Thermal magnetization of the spin-½ Heisenberg antiferromagnet in a field on the comb at T = 8

The infinite comb has sites A and B in each cell (x). The bonds are A–A(1), A–B and their translates, where a bare letter means cell 0. Each site has Pauli matrices σ = (X, Y, Z), and H is the sum of σᵢ·σⱼ over bonds and −Zᵢ over sites. Bound ⟨Z₁⟩, where spin 1 is on A, in any equilibrium state at temperature T = 8 that has all of H's symmetries.

Bounds are rounded outwards (lower ones down, upper ones up), unless marked "about". Gaps come from the printed numbers.

In equilibrium no local operator a can lower the free energy, which gives the energy–entropy balance ⟨a†[H,a]⟩/T ≥ ⟨a†a⟩ ln(⟨a†a⟩/⟨aa†⟩). The right side is convex, and so at least its tangent (1 + t)⟨a†a⟩ − c⟨aa†⟩ whenever c ≥ eᵗ.

Number the nearby sites 2 = A(1), 3 = A(−1), 4 = B, 5 = A(2), 6 = B(1). Then [H, X₁] = −2iZ₁Y₂ − 2iZ₁Y₃ + 2iY₁Z₂ + 2iY₁Z₃ − 2iZ₁Y₄ + 2iY₁Z₄ − 2iY₁ and [H, Z₁] = −2iY₁X₂ − 2iY₁X₃ + 2iX₁Y₂ + 2iX₁Y₃ − 2iY₁X₄ + 2iX₁Y₄, and so on. Symmetry, with complex conjugation, reduces the averages needed below to m₁ = ⟨Z₁⟩, m₂ = ⟨X₁X₂⟩, m₃ = ⟨Z₁Z₂⟩, m₄ = ⟨X₁X₄⟩, m₅ = ⟨Z₁Z₄⟩ and m₆ = ⟨Z₄⟩. Each inequality is scaled to whole numbers.

For a lower bound:
a = X₂ + iY₂ has ⟨a†a⟩ = 2 − 2m₁, ⟨aa†⟩ = 2 + 2m₁ and ⟨a†[H,a]⟩ = −4 + 12m₁ − 8m₂ − 8m₃ − 4m₄ − 4m₅ + 4m₆, and with t = 1/2, c = 5/3 gives −1 + 47m₁ − 6m₂ − 6m₃ − 3m₄ − 3m₅ + 3m₆ ≥ 0.
The positive operator (1 + Z₃)(1 + Z₁) gives 1 + 2m₁ + m₃ ≥ 0.
Added with weights 1, 5, these make 4 + 57m₁ − 6m₂ − m₃ − 3m₄ − 3m₅ + 3m₆ ≥ 0. As no m exceeds 1 in size, m₁ ≥ −20/57, about −0.351.

For an upper bound:
a = X₂ − iY₂ has ⟨a†a⟩ = 2 + 2m₁, ⟨aa†⟩ = 2 − 2m₁ and ⟨a†[H,a]⟩ = 4 − 4m₁ − 8m₂ − 8m₃ − 4m₄ − 4m₅ − 4m₆, and with t = 1, c = 11/4 gives 4 − 20m₁ − 2m₂ − 2m₃ − m₄ − m₅ − m₆ ≥ 0.
The positive operator (1 − Z₃)(1 − Z₁) gives 1 − 2m₁ + m₃ ≥ 0.
Added with weights 1, 2, these make 6 − 24m₁ − 2m₂ − m₄ − m₅ − m₆ ≥ 0. As no m exceeds 1 in size, m₁ ≤ 11/24, about 0.458.

Imposing this for every a on k connected sites, at 12 equally spaced t up to ±0.6875, with stationarity and positive density matrices on k + 1 sites, is a semidefinite program. Gaps are relative to a 14-site cluster's uncertified 0.082.
k | shapes of k sites | unknown averages | m₁ ≥ | m₁ ≤ | gap | time
1 | 2 | 6 | −0.270 | 0.363 | 772% | 0.1 s
2 | 2 | 17 | 0.006 | 0.155 | 182% | 0.3 s
3 | 2 | 79 | 0.040 | 0.124 | 102% | 4 s

At k = 3, the range is [−1.000, 1.000] without the balance inequalities, [0.008, 0.186] with only the negative t, [0.033, 0.129] with only the positive t, and [0.039, 0.126] with four t up to ±0.5625. Leaving out stationarity gives [0.032, 0.131]. At other temperatures, with the t spaced to suit, it is [0.025, 0.032] at T = 32, [0.039, 0.063] at T = 16, [−0.015, 0.219] at T = 4 and [−0.102, 0.264] at T = 2.